A lower bound worked in full for HCN⁺ with N–C–H at 135°, (3e, 3o)

The model geometry is linear, with these bond lengths in Å: C–N 1.21; C–H 1.11. From there the angle N–C–H is set to 135°. H is the Coulomb Hamiltonian of 3 electrons in the 3 natural orbitals of a ²A′ CASSCF/cc-pVDZ solution, with 5 inner orbitals (5 a′) kept full.

Orbitals (Cs labels; main atomic weights):
1 (a″): π(C–N); N 2p 55%, C 2p 44%
2 (a′): in-plane π(C–N); N 2p 56%, C 2p 40%
3 (a″): π*(C–N); C 2p 55%, N 2p 44%

With E_pq = Σ_σ a†_pσ a_qσ, and leaving out the constant energy of the nuclei and inner orbitals, H = Σ h_pq E_pq + ½ Σ (pq|rs)(E_pq E_rs − δ_qr E_ps). The integrals below, rounded to whole millihartrees (mEh), define this finite model, whose lower bounds say nothing about the continuum. Those not related to them by permutation symmetry are zero.
h₁₁ = −1907, h₂₂ = −1901, h₃₃ = −1531, h₁₃ = −99
(11|11) = 550, (22|22) = 546, (33|33) = 585, (11|22) = 504, (11|33) = 553, (22|33) = 511
(12|12) = 22, (13|13) = 173, (23|23) = 19
(11|13) = 50, (12|23) = 3, (13|22) = 46, (13|33) = 31

Enclose its lowest doublet energy E by a trial state and a certificate short enough to check.

Energy bounds are rounded outwards (lower ones down, upper ones up), and floors on eigenvalues and the certificate's constant are rounded down. Gaps come from the printed energies.

The determinant Φ with occupations |210⟩ has E₀ = 2h₁₁ + h₂₂ + (11|11) + 2(11|22) − (12|12) = −4179. These orthogonal functions have its spin:
E₃₁²Φ/2, with coupling to Φ (13|13) = 173, lies −2h₁₁ + 2h₃₃ − (11|11) + (33|33) − 2(11|22) + 2(22|33) + (12|12) − (23|23) = 804 above it
On Φ and these, H − E₀ has the lower triangle [0; 173, 804]. The coefficients 1, −0.21 give E ≤ −4179 − 37.2036/1.0441 ≤ −4214.63. Full CI, which is numerically exact, gives E ≤ −4214.709, so the correlation energy E₀ − E is 35.709 mEh.

On 3 electrons, H is a sum over pairs of K = (h + h′)/2 + v, where h and h′ act on the pair's two electrons and v is their repulsion. A doublet has on average 1.5 singlet and 1.5 triplet pairs. Each costs at least K's lowest eigenvalue for its spin (the D condition). The normalized pair 11 has 2×(−1907)/2 + 550 = −1357.0, and 12 has (−1907 − 1901)/2 + 504 ± 22. Here are K's blocks, as rounded lower triangles, each with a floor on its eigenvalues that was proved by exact elimination.
Singlet 11, 13, 22, 33: [−1357.0; 0.7, −993.0; 22.0, 4.2, −1355.0; 173.0, −26.2, 19.0, −946.0] ≥ −1423.3
Singlet 12, 23: [−1378.0; −0.5, −1186.0] ≥ −1378.1
Triplet 12, 23: [−1422.0; 6.5, −1224.0] ≥ −1422.3
Triplet 13: −1339.0
So E ≥ −1.5×1423.3 − 1.5×1422.3 = −4268.4, a gap of 150% of the correlation energy.

Holes give the Q condition. The full shell has the Fock elements F₁₁ = −1907 + 550 + 2×504 − 22 + 2×553 − 173 = 562, F₂₂ = −1901 + 546 + 2×504 − 22 + 2×511 − 19 = 634, F₃₃ = −1531 + 585 + 2×553 − 173 + 2×511 − 19 = 990 and F₁₃ = 71, and the energy tr(h + F) = −3153. Its 3 holes have −F for h and the same repulsion, and form 1.5 singlet and 1.5 triplet pairs.
Singlet 11, 13, 22, 33: [−12.0; 20.5, −50.0; 22.0, 4.2, −88.0; 173.0, −6.4, 19.0, −405.0] ≥ −471.0
Singlet 12, 23: [−72.0; 13.5, −282.0] ≥ −282.9
Triplet 12, 23: [−116.0; −7.5, −320.0] ≥ −320.3
Triplet 13: −396.0
So E ≥ −3153 − 1.5×471.0 − 1.5×396.0 = −4453.5, a gap of 669%.

Subtracting squares first does better. Let γ_pq = ⟨E_pq⟩ and Γ_pq,rs = Σ_στ ⟨a†_pσ a†_qτ a_sτ a_rσ⟩ = Γ_qp,sr = Γ_rs,pq in a real state, so that ⟨H⟩ = Σ h_pq γ_pq + ½ Σ (pr|qs) Γ_pq,rs. ‖B‖² is ⟨B†B⟩ summed over any spin components, P†_pq = a†_p↑a†_q↓ + a†_q↑a†_p↓ (one term if p = q), and σ_pq = a†_p σ a_q with Pauli's matrices.
s₁ = ‖σ₁₃ − 0.21σ₃₁ − 0.02σ₂₂‖² = 0.1323γ₁₁ + 0.0012γ₂₂ + 3γ₃₃ − 2.0882Γ₁₃,₁₃ − 1.0441Γ₁₃,₃₁ − 0.0012Γ₂₂,₂₂ + 1.26Γ₁₁,₃₃ + 0.0632Γ₁₂,₂₃ + 0.0316Γ₁₂,₃₂
s₂ = ‖P†₂₂ + 0.32P†₁₁ + 0.07P†₃₃‖² = 1.1073 − 0.1024γ₁₁ − γ₂₂ − 0.0049γ₃₃ + 0.0512Γ₁₁,₁₁ + 0.5Γ₂₂,₂₂ + 0.00245Γ₃₃,₃₃ + 0.32Γ₁₁,₂₂ + 0.0224Γ₁₁,₃₃ + 0.07Γ₂₂,₃₃
s₃ = ‖σ₃₃ − 0.5σ₁₁ + 0.02σ₂₂‖² = 0.75γ₁₁ + 0.0012γ₂₂ + 3γ₃₃ − 0.75Γ₁₁,₁₁ + 0.02Γ₁₂,₁₂ + 0.04Γ₁₂,₂₁ + Γ₁₃,₁₃ + 2Γ₁₃,₃₁ − 0.0012Γ₂₂,₂₂ − 0.04Γ₂₃,₂₃ − 0.08Γ₂₃,₃₂ − 3Γ₃₃,₃₃
s₄ = ‖E₁₃ − 0.4E₂₂ + 0.21E₃₁ + 0.4‖² = 0.16 + 0.0441γ₁₁ − 0.16γ₂₂ + γ₃₃ + 0.968γ₁₃ + 1.0441Γ₁₃,₃₁ + 0.16Γ₂₂,₂₂ + 0.42Γ₁₁,₃₃ − 0.968Γ₁₂,₃₂
s₅ = ‖P†₁₁ − 0.33P†₂₂ + 0.21P†₃₃‖² = 1.153 − γ₁₁ − 0.1089γ₂₂ − 0.0441γ₃₃ + 0.5Γ₁₁,₁₁ + 0.05445Γ₂₂,₂₂ + 0.02205Γ₃₃,₃₃ − 0.33Γ₁₁,₂₂ + 0.21Γ₁₁,₃₃ − 0.0693Γ₂₂,₃₃

In ⟨H⟩ − 108s₁ − 61s₂ − 23.1s₃ − 21s₄ − 1.1s₅, these coefficients change:
constant: −1.1073×61 − 0.16×21 − 1.153×1.1 ≥ −72.18
γ₁₁: −1907 − 0.1323×108 + 0.1024×61 − 0.75×23.1 − 0.0441×21 + 1.1 ≈ −1932.19
γ₂₂: −1901 − 0.0012×108 + 61 − 0.0012×23.1 + 0.16×21 + 0.1089×1.1 ≈ −1836.68
γ₃₃: −1531 − 3×108 + 0.0049×61 − 3×23.1 − 21 + 0.0441×1.1 ≈ −1944.95
γ₁₃: −198 − 0.968×21 ≈ −218.33
Γ₁₁,₁₁: 275 − 0.0512×61 + 0.75×23.1 − 0.5×1.1 ≈ 288.65
Γ₁₂,₁₂: 504 − 0.02×23.1 ≈ 503.54
Γ₁₂,₂₁: 22 − 0.04×23.1 ≈ 21.08
Γ₁₃,₁₃: 553 + 2.0882×108 − 23.1 ≈ 755.43
Γ₁₃,₃₁: 173 + 1.0441×108 − 2×23.1 − 1.0441×21 ≈ 217.64
Γ₂₂,₂₂: 273 + 0.0012×108 − 0.5×61 + 0.0012×23.1 − 0.16×21 − 0.05445×1.1 ≈ 239.24
Γ₂₃,₂₃: 511 + 0.04×23.1 ≈ 511.92
Γ₂₃,₃₂: 19 + 0.08×23.1 ≈ 20.85
Γ₃₃,₃₃: 292.5 − 0.00245×61 + 3×23.1 − 0.02205×1.1 ≈ 361.63
Γ₁₁,₂₂: 22 − 0.32×61 + 0.33×1.1 ≈ 2.84
Γ₁₁,₃₃: 173 − 1.26×108 − 0.0224×61 − 0.42×21 − 0.21×1.1 ≈ 26.5
Γ₁₂,₂₃: 6 − 0.0632×108 ≈ −0.83
Γ₁₂,₃₂: 92 − 0.0316×108 + 0.968×21 ≈ 108.92
Γ₂₂,₃₃: 19 − 0.07×61 + 0.0693×1.1 ≈ 14.81
Sharing each, unrounded, among its equal moments gives new integrals, and a new K.
Singlet 11, 13, 22, 33: [−1354.89; −6.48, −965.51; 2.84, 4.24, −1358.20; 26.50, −33.35, 14.81, −1221.70] ≥ −1359.98
Singlet 12, 23: [−1359.82; −0.54, −1358.04] ≥ −1359.98
Triplet 12, 23: [−1401.97; −0.29, −1399.74] ≥ −1402.01
Triplet 13: at least −1400.79
So E ≥ −72.18 − 1.5×1359.98 − 1.5×1402.01 ≥ −4215.17, a gap of 1.3%, and with the short trial state −4215.17 ≤ E ≤ −4214.63.

What each square buys, with the weights optimized afresh each time:
square | E ≥ with those up to it | E ≥ with all but it
s₁ | −4229.0 | −4227.2
s₂ | −4226.3 | −4228.1
s₃ | −4219.3 | −4225.3
s₄ | −4215.2 | −4219.3
s₅ | −4215.2 | −4215.2

A semidefinite program over all squares of aa, a†a† and a†a (DQG) certifies −4214.745 (a gap of 0.10%, in 0.02 s). Adding T1 and T2′, the sums of two squares of cubic operators whose three-electron terms cancel, gives −4214.710 (exact but for rounding).